The order of the low levels of LiHe₂H⁶⁺ (line with spacings R, 3R/2 and R, R = 1.25 bohr)

Two electrons move in the continuum around fixed nuclei: Li, He(1), He(2) and H lie on a line in that order, with spacings R, 3R/2 and R, where R = 1.25. In atomic units Ĥ = h₁ + h₂ + 1/r₁₂, with h = −∇²/2 − 3/r_Li − 2/r_He(1) − 2/r_He(2) − 1/r_H. Energies omit the nuclear repulsion, 2/1.25 + 6/1.25 + 4/1.875 + 2/3.125 + 6/3.125 + 3/4.375 ≈ 11.779. The point group is C∞v, of whose rotations about the z axis only multiples of 45° are used to sort the states. Levels are numbered 1¹Σ⁺, 2¹Σ⁺, … in each sector. How much of their order can be proved?

Bounds are rounded outwards (lower ones down, upper ones up). Gaps come from the printed numbers.

The states of h below −1.82 are counted by the eigenvalues above 1 of its Birman–Schwinger kernel. Expanding that in 1540 Sturmians, with a bound on the rest, shows that eigenvalue number 19 is at most 0.977, so there are only 18: 8×σ + 4×π + δ. Gaussian orbitals |i⟩ approximate those, and 4×σ + 2×π more allow for correlation. Bounds on their residuals prove h ≥ Σ eᵢ|i⟩⟨i| − 1.82(1 − P), where P projects on all 26. These are the main ones used below, with their radius about the centre of charge, their mean inverse distance from each kind of centre (which shows where they sit) and their e:

orbital | √⟨r²⟩ | ⟨1/r_Li⟩ | ⟨1/r_He(1)⟩ | ⟨1/r_He(2)⟩ | ⟨1/r_H⟩ | e
1σ | 1.61 | 2.79 | 0.98 | 0.34 | 0.24 | −7.094
2σ | 1.06 | 1.03 | 1.92 | 0.64 | 0.35 | −5.392
3σ | 1.66 | 0.42 | 0.72 | 1.94 | 0.77 | −4.737
1π | 1.68 | 0.79 | 0.82 | 0.42 | 0.28 | −3.433
4σ | 2.1 | 0.50 | 0.69 | 0.73 | 0.84 | −3.045

Without repulsion a configuration has its bare energy, the sum of its e. A state with an electron outside P is only known to lie above −7.094 − 1.82 = −8.914, a ceiling on every bound from these orbitals. Bazley's projection restores part of the repulsion: by Cauchy–Schwarz, 1/r₁₂ is at least the operator that is (Q r₁₂ Q)⁻¹ on a set Q of configurations and 0 elsewhere, so that replacement lowers every level. Here Q holds all 676 products, and the true Ĥ in the same space gives upper bounds (34 s). Each gap is relative to the level's distance below the one-electron ion at −7.091.

level | leading configuration (uncertified) | its bare energy | lower | upper | gap
1¹Σ⁺ | (1σ)² 90% | −7.094 − 7.094 = −14.188 | −12.780 | −12.663 | 2.1%
1³Σ⁺ | 1σ 2σ 88% | −7.094 − 5.392 = −12.486 | −11.827 | −11.812 | 0.32%
2¹Σ⁺ | 1σ 3σ 54% | −7.094 − 4.737 = −11.831 | −11.670 | −11.632 | 0.84%
2³Σ⁺ | 1σ 3σ 88% | −7.094 − 4.737 = −11.831 | −11.403 | −11.389 | 0.33%
3¹Σ⁺ | 1σ 2σ 46% | −7.094 − 5.392 = −12.486 | −11.231 | −11.125 | 2.6%
4¹Σ⁺ | (2σ)² 69% | −5.392 − 5.392 = −10.784 | −9.884 | −9.836 | 1.7%
1³Π | 1σ 1π 91% | −7.094 − 3.433 = −10.527 | −9.878 | −9.861 | 0.61%
1¹Π | 1σ 1π 84% | −7.094 − 3.433 = −10.527 | −9.833 | −9.806 | 0.99%
3³Σ⁺ | 1σ 4σ 86% | −7.094 − 3.045 = −10.139 | −9.741 | −9.727 | 0.53%
5¹Σ⁺ | 1σ 4σ 81% | −7.094 − 3.045 = −10.139 | −9.715 | −9.689 | 1.0%
4³Σ⁺ | 2σ 3σ 98% | −5.392 − 4.737 = −10.129 | −9.635 | −9.622 | 0.51%

The same calculation puts every other level at −9.424 or above, so exactly 5·1 + 1·2 + 4·3 + 1·6 = 25 states lie lower, counting each level's spin and spatial degeneracy. The proved order is 1¹Σ⁺ < 1³Σ⁺ < 2¹Σ⁺ < 2³Σ⁺ < 3¹Σ⁺ < {4¹Σ⁺, 1³Π} < 1¹Π < 3³Σ⁺ < 5¹Σ⁺ < 4³Σ⁺, with overlapping enclosures in braces.

Separate Temple–Lehmann bounds with correlated Gaussians narrow 1¹Σ⁺ to [−12.672552, −12.672443], 1³Σ⁺ to [−11.814275, −11.813391] and 1³Π to [−9.86618, −9.86368].

Where one configuration makes up at least half of both a triplet and a singlet of the same symmetry, the best of these enclosures test Hund's rule. The means are those of the pure configuration in each spin:

configuration | levels | ⟨r₁₂⟩ | ⟨1/r₁₂⟩ | singlet − triplet | lower level
1σ 3σ | 2³Σ⁺, 2¹Σ⁺ | 2.89, 2.87 | 0.399, 0.453 | [−0.281, −0.229] | singlet
1σ 1π | 1³Π, 1¹Π | 1.65, 1.54 | 0.723, 0.846 | [0.03068, 0.06018] | triplet
1σ 4σ | 3³Σ⁺, 5¹Σ⁺ | 2.85, 2.81 | 0.473, 0.544 | [0.012, 0.052] | triplet